Model of an ion on sidebands of two modes with a cross-Kerr term: lowest level of a sector

A doublet (σz = ±1, σ₊ = σ₋† = |↑⟩⟨↓|) couples to untruncated oscillators a and b. In units of a's quantum,
H = a†a + 1.25b†b + 0.1σz + 0.05a†a b†b + 0.2(a²σ₊ + a†²σ₋) + 0.4(b†σ₊ + bσ₋).
Enclose the lowest energy E among the states that H connects to |0,0,↑⟩ (no quanta in a, none in b).

Bounds are rounded outwards (lower ones down, upper ones up). Gaps, misses and percentage errors come from the printed numbers.

bσ₋ annihilates |0,0,↑⟩, and a†²σ₋ and b†σ₊ alternately generate |0,0,↑⟩, |2,0,↓⟩, |2,1,↑⟩, |4,1,↓⟩, |4,2,↑⟩, …. In this chain d(n) = ⟨n|H|n⟩ and β(n) = ⟨n−1|H|n⟩², counting sites from 0.
|2j,j,↑⟩: d(2j) = 2j + 1.25j + 0.1 + 0.05j(2j) = 0.1j² + 3.25j + 0.1, β(2j) = 0.16j.
|2j+2,j,↓⟩: d(2j+1) = (2j+2) + 1.25j − 0.1 + 0.05j(2j+2) = 0.1j² + 3.35j + 1.9, β(2j+1) = 0.04(2j+2)(2j+1).
Thus d = 0.1, 1.9, 3.45, 5.35, 7, 9, 10.75, 12.85, … and β = 0, 0.08, 0.16, 0.48, 0.32, 1.2, 0.48, 2.24, ….

For any weight q > 0, a link can lower the energy by at most qψ(n)² + (β/q)ψ(n−1)², by a completed square. So H ≥ diag R, with R(n) = d(n) − q(n) − β(n+1)/q(n+1) and q(0) = 0. The weights q(2j) = 0.8j and q(2j+1) = 0.8(2j+2) give
R(2j) = 0.1j² + 3.25j + 0.1 − 0.8j − 0.05(2j+1) = 0.1j² + 2.35j + 0.05,
R(2j+1) = 0.1j² + 3.35j + 1.9 − 0.8(2j+2) − 0.2 = 0.1j² + 1.75j + 0.1.
So R = 0.05, 0.1, 2.5, 1.95, 5.15, … and E ≥ R(0) = 0.05.

Now keep sites 0 to 3 exact. For the tail, q(2j) = 3.2j and q(2j+1) = 1.25(2j+2) give
R(2j) = 0.1j² + 3.25j + 0.1 − 3.2j − 0.032(2j+1) = 0.1j² − 0.014j + 0.068,
R(2j+1) = 0.1j² + 3.35j + 1.9 − 1.25(2j+2) − 0.05 = 0.1j² + 0.85j − 0.65.
Beyond site 3, R(n) ≥ R(4) = 0.44 ≥ x = 0.0553, so there the pivots of H − x, eliminated inwards by p(n) = d(n) − x − β(n+1)/p(n+1), are at least q(n). From q(4) = 6.4, rounding down:
p(3): 5.2947 − 0.32/6.4 → 5.2447
p(2): 3.3947 − 0.48/5.2447 → 3.3031
p(1): 1.8447 − 0.16/3.3031 → 1.7962
p(0): 0.0447 − 0.08/1.7962 → 0.0001
All are positive, so E ≥ 0.0553. The state ψ = (50, −8, 1) has Σψ² = 2565 and Σdψ² = 250 + 121.6 + 3.45 = 375.05, and the links subtract 2(400√0.08 + 8√0.16) ≥ 232.67, so ⟨H⟩ ≤ (375.05 − 232.67)/2565 ≤ 0.0556.

The coupling lowers the level by S = d(0) − E ≈ 0.0445. Each row is a separate certificate, whose pivots keep more digits than the worked ones.
last site kept | lower (pivots) | upper (chain cut there) | gap/S | time
1 | 0.0554 | 0.0567 | 0.029 | 3 ms
2 | 0.055457 | 0.055491 | 7.6e-4 | 3 ms
3 | 0.05545905 | 0.05545937 | 7.2e-6 | 4 ms
4 | 0.0554590771 | 0.0554590839 | 1.5e-7 | 4 ms

The bound 0.05 misses by 12% of S, of which 38% is ⟨R⟩ − R(0) and 62% the dropped squares. Uncertified, ⟨a†a⟩ ≈ 0.0491, ⟨b†b⟩ ≈ 3.61e-4 and ⟨σz⟩ ≈ 0.952.

Second-order perturbation theory about site 0 gives 0.1 − 0.08/1.8 ≈ 0.0555556, which is too high by 0.22% of S. Fourth order adds (0.08/1.8²)(0.08/1.8 − 0.16/3.35) ≈ −0.0000819, and the sum, 0.0554737, is too high by 0.033% of S.

With the couplings scaled by λ, new round weights, and the miss and S taken from each row's upper bound:
λ | bound from the least R | E | its miss/S
0.25 | 0.096875 | [0.097221, 0.097222] | 12%
0.5 | 0.08750 | [0.08888, 0.08889] | 13%
1.5 | −0.0125 | [−0.0006, −0.0005] | 12%
2 | −0.1000 | [−0.0801, −0.0800] | 11%
3 | −0.3500 | [−0.3171, −0.3170] | 7.9%